The order of the levels of the cubic soft-core Coulomb potential

In the continuum in three dimensions, H = −½∇² + V(r) in atomic units, with V(r) = −1/(r³ + 125)^(1/3). A level's label starts with its number of radial nodes plus ℓ + 1. In what order do the lowest levels come, and how short a proof does each step have?

Bounds are rounded outwards (lower ones down, upper ones up), and each staircase's heights away from the curve that it bounds, sometimes with an extra margin. Gaps between levels come from the printed numbers.

At a fixed energy ε, w = √r times the radial function obeys w″ = Qw in the variable ln r, with Q = (ℓ + ½)² + 2r²(V − ε). By Sturm's theorem its zeros count the sector's levels below ε, and raising Q can only remove zeros. So a staircase above Q can prove that one level is below ε, and a staircase below Q that the next is above. The table lists consecutive levels from a validated integration, with the running number of states, not counting spin. It then gives the gap to the next level, between the middles of their intervals and relative to the lower one's binding energy, a separating ε, and the fewest steps found for the two staircases, with at most 60 each and round radii.

level | E between | states | gap | ε | steps
1s | −0.1209 and −0.1208 | 1 | 35% | −0.09 | 5 + 4
2p | −0.07816 and −0.07815 | 4 | 25% | −0.068 | 9 + 11
2s | −0.05844 and −0.05843 | 5 | 17% | −0.051 | 14 + 11
3d | −0.04833 and −0.04832 | 10 | 15% | −0.045 | 13 + 14
3p | −0.04098 and −0.04097 | 13 | 19% | −0.037 | 17 + 20
3s | −0.03307 and −0.03306 | 14 | 8.9% | −0.031 | 39 + 19
4f | −0.03014 and −0.03013 | 21 | 6.6% | −0.0295 | 33 + 26
4d | −0.02815 and −0.02814 | 26 | 12% | −0.027 | 34 + 22
4p | −0.02491 and −0.02490 | 29 | – | – | –

Two of these pairs of staircases are written out below. On a step of height ±k², let a be k times its length in ln r. Then y = w′/w becomes k(y + k tanh a)/(k + y tanh a) for +k², and k(y − k tan a)/(k + y tan a) for −k². A finite first step starts w at y = k, and the last step adds a zero if it's entered with y < −k. A wall is an infinitely high step, which starts w at zero or ends the count. Each row gives the radius where a step ends, its height (proved in interval arithmetic), a, the new y and the zeros so far. The proof itself uses unrounded a and y.

For 2s < −0.051, Q = 0.25 + 0.102r² − 2r²/(125 + r³)^(1/3), and a staircase above Q must give at least two zeros:
r | height | a | y | zeros
1.25 | 0.26 | – | 0.5099 | 0
1.9 | −0.21 | 0.1919 | 0.3461 | 0
2.45 | −0.8 | 0.2274 | 0.1277 | 0
3 | −1.45 | 0.2439 | −0.1675 | 0
3.6 | −2.2 | 0.2704 | −0.5974 | 0
4.4 | −3.09 | 0.3527 | −1.423 | 0
8.1 | −4.28 | 1.263 | 6.831 | 1
13 | −8.03 | 1.341 | −0.4661 | 1
15 | −6.43 | 0.3629 | −1.536 | 1
17 | −3.98 | 0.2497 | −2.545 | 1
19.5 | 0.26 | 0.06996 | −3.851 | 1
23 | 8.37 | 0.4776 | −6.280 | 1
30 | 32.15 | 1.507 | 295.0 | 2
∞ | wall | – | – | 2

For 3d > −0.051, Q = 6.25 + 0.102r² − 2r²/(125 + r³)^(1/3), and a staircase below Q must give no zeros:
r | height | a | y | zeros
3.7 | 2.75 | – | 1.658 | 0
4.8 | 1.13 | 0.2767 | 1.369 | 0
5.8 | −0.16 | 0.07570 | 1.063 | 0
6.8 | −1.2 | 0.1742 | 0.7430 | 0
8 | −2.1 | 0.2355 | 0.3520 | 0
13 | −2.8 | 0.8124 | −1.157 | 0
15 | −2.04 | 0.2044 | −1.747 | 0
17 | −0.44 | 0.08302 | −2.308 | 0
19.5 | 2.01 | 0.1945 | −2.961 | 0
23 | 6.25 | 0.4127 | −3.694 | 0
∞ | 14.36 | – | k ≈ 3.789 | 0

For 3d < −0.045, Q = 6.25 + 0.09r² − 2r²/(125 + r³)^(1/3), and a staircase above Q must give at least one zero:
r | height | a | y | zeros
3.8 | 6.26 | – | 2.502 | 0
5.1 | 2.44 | 0.4596 | 1.880 | 0
6.2 | 0.42 | 0.1266 | 1.437 | 0
7.2 | −1.06 | 0.1540 | 1.050 | 0
8.4 | −2.16 | 0.2266 | 0.6103 | 0
9.8 | −3.16 | 0.2740 | 0.1009 | 0
13.5 | −3.9 | 0.6326 | −1.298 | 0
15.5 | −2.78 | 0.2303 | −2.066 | 0
17.5 | −0.91 | 0.1158 | −2.911 | 0
20 | 2.46 | 0.2094 | −4.193 | 0
24 | 10.24 | 0.5834 | −8.056 | 0
35 | 46.57 | 2.575 | 7.853 | 1
∞ | wall | – | – | 1

For 3p > −0.045, Q = 2.25 + 0.09r² − 2r²/(125 + r³)^(1/3), and a staircase below Q must give at most one zero:
r | height | a | y | zeros
1.85 | 1.21 | – | 1.100 | 0
2.6 | 0.27 | 0.1768 | 0.8690 | 0
3.2 | −0.62 | 0.1635 | 0.6253 | 0
3.8 | −1.57 | 0.2153 | 0.3166 | 0
4.4 | −2.53 | 0.2332 | −0.05838 | 0
5.1 | −3.59 | 0.2797 | −0.6080 | 0
5.9 | −4.69 | 0.3156 | −1.448 | 0
7 | −5.97 | 0.4177 | −3.436 | 0
15.5 | −8.26 | 2.285 | −0.04956 | 1
17.5 | −6.79 | 0.3162 | −0.9079 | 1
20 | −4.92 | 0.2962 | −1.811 | 1
23 | −1.55 | 0.1740 | −2.727 | 1
27 | 4.01 | 0.3211 | −3.648 | 1
∞ | 13.97 | – | k ≈ 3.738 | 1